Quenched free energy of a disordered Blume–Capel chain

An infinite chain has spins σ = 0, ±1. A step adds a spin, with weight x^(1 + σσ′) for its bond, times u if it is ±1 or v if it is 0. Steps are independently of type A with (u, v) = (5, 1), B with (u, v) = (1, 5) or C with (u, v) = (1, 1), equally likely, and x = 3 throughout. Bound γ = lim ⟨ln Z⟩/N = −βf per step.

Bounds are rounded outwards (lower ones down, upper ones up), as are the least and greatest ratios below. Gaps come from the printed numbers.

The state is the last spin, ±1 or 0. From the old state (row) to the new (column), the transfer matrices are A = [50 3; 30 3], B = [10 15; 6 15] and C = [10 3; 6 3].

By Jensen, averaging Z itself bounds γ from above: (1/3)A + (1/3)B + (1/3)C = [70 21; 42 21]/3 has the characteristic polynomial 3λ² − 91λ + 196 and top eigenvalue 28, so γ ≤ 3.3323. Multiplying each type's matrix by some c > 0 only adds ⟨ln c⟩ to γ, but can improve this annealed bound (Morita). Annealing shifts the types' frequencies to 0.610, 0.247 and 0.143, and c = (2, 5, 8) counters that. It gives [230 105; 138 105]/3, with eigenvalue (335 + √73585)/6 ≈ 101.0443, and subtracting (1/3) ln 2 + (1/3) ln 5 + (1/3) ln 8 leaves γ ≤ 3.1549. Such weights on runs of 2 and 3 steps give 3.1536748 and 3.1536725. From below, ln Z is convex in the entries' logarithms, so each entry may be replaced by its geometric mean: [17.09976 5.129928; 10.25986 5.129928] has eigenvalue 20.5197, and γ ≥ 3.0213.

End the product of matrices with the column e = (3, 2), which doesn't change γ. A step M after the k steps W multiplies Z by a weighted mean of the ratios of WMe's components to We's, whatever came earlier. So the mean logarithms of the least and greatest ratio bound γ.
k = 0: Ae = (156, 96): 48 to 52; Be = (60, 48): 20 to 24; Ce = (36, 24): 12. So (1/3) ln 48 + (1/3) ln 20 + (1/3) ln 12 ≤ γ ≤ (1/3) ln 52 + (1/3) ln 24 + (1/3) ln 12, or 3.117 ≤ γ ≤ 3.205.
k = 1: AAe = (8088, 4968): 207/4 to 674/13; ABe = (3144, 1944): 262/13 to 81/4; ACe = (1872, 1152): 12; BAe = (3000, 2376): 99/2 to 50; BBe = (1320, 1080): 22 to 45/2; BCe = (720, 576): 12; CAe = (1848, 1224): 51 to 154/3; CBe = (744, 504): 62/3 to 21; CCe = (432, 288): 12. So 3.1508 ≤ γ ≤ 3.1578.
k = 2: AAAe = (419304, 257544): 3577/69 to 51.843; AABe = (163032, 100152): 20.157 to 1391/69; AACe = (97056, 59616): 12; ABAe = (157128, 97128): 1349/27 to 49.978; ABBe = (69240, 42840): 22.022 to 595/27; ABCe = (37728, 23328): 12; ACAe = (96072, 59112): 821/16 to 4003/78; ACBe = (38712, 23832): 1613/78 to 331/16; ACCe = (22464, 13824): 12; BAAe = (155400, 123048): 1709/33 to 259/5; BABe = (60600, 48024): 101/5 to 667/33; BACe = (36000, 28512): 12; BBAe = (65640, 53640): 149/3 to 547/11; BBBe = (29400, 24120): 245/11 to 67/3; BBCe = (15840, 12960): 12; BCAe = (36840, 29448): 409/8 to 307/6; BCBe = (15000, 12024): 125/6 to 167/8; BCCe = (8640, 6912): 12; CAAe = (95784, 63432): 881/17 to 3991/77; CABe = (37272, 24696): 1553/77 to 343/17; CACe = (22176, 14688): 12; CBAe = (37128, 25128): 349/7 to 1547/31; CBBe = (16440, 11160): 685/31 to 155/7; CBCe = (8928, 6048): 12; CCAe = (22152, 14760): 205/4 to 923/18; CCBe = (8952, 5976): 373/18 to 83/4; CCCe = (5184, 3456): 12. The unrounded ratios give 3.15345 ≤ γ ≤ 3.15400.

Gaps are relative to the plain annealed bound's excess over the last row's midpoint, 0.179.
k | sequences | γ ≥ | γ ≤ | gap | time
2 | 27 | 3.15345 | 3.15400 | 0.31% | <0.01 s
3 | 81 | 3.153655 | 3.153698 | 0.024% | <0.01 s
4 | 243 | 3.1536710 | 3.1536745 | 0.0020% | <0.01 s
5 | 729 | 3.15367234 | 3.15367262 | 0.00016% | <0.01 s

The periodic chain ABC = [9950 3939; 6150 2439] grows at 3.1414 per step, below γ. Long pure stretches, with eigenvalues (53 + √2569)/2, (25 + √385)/2 and 12, give 3.1794, above γ.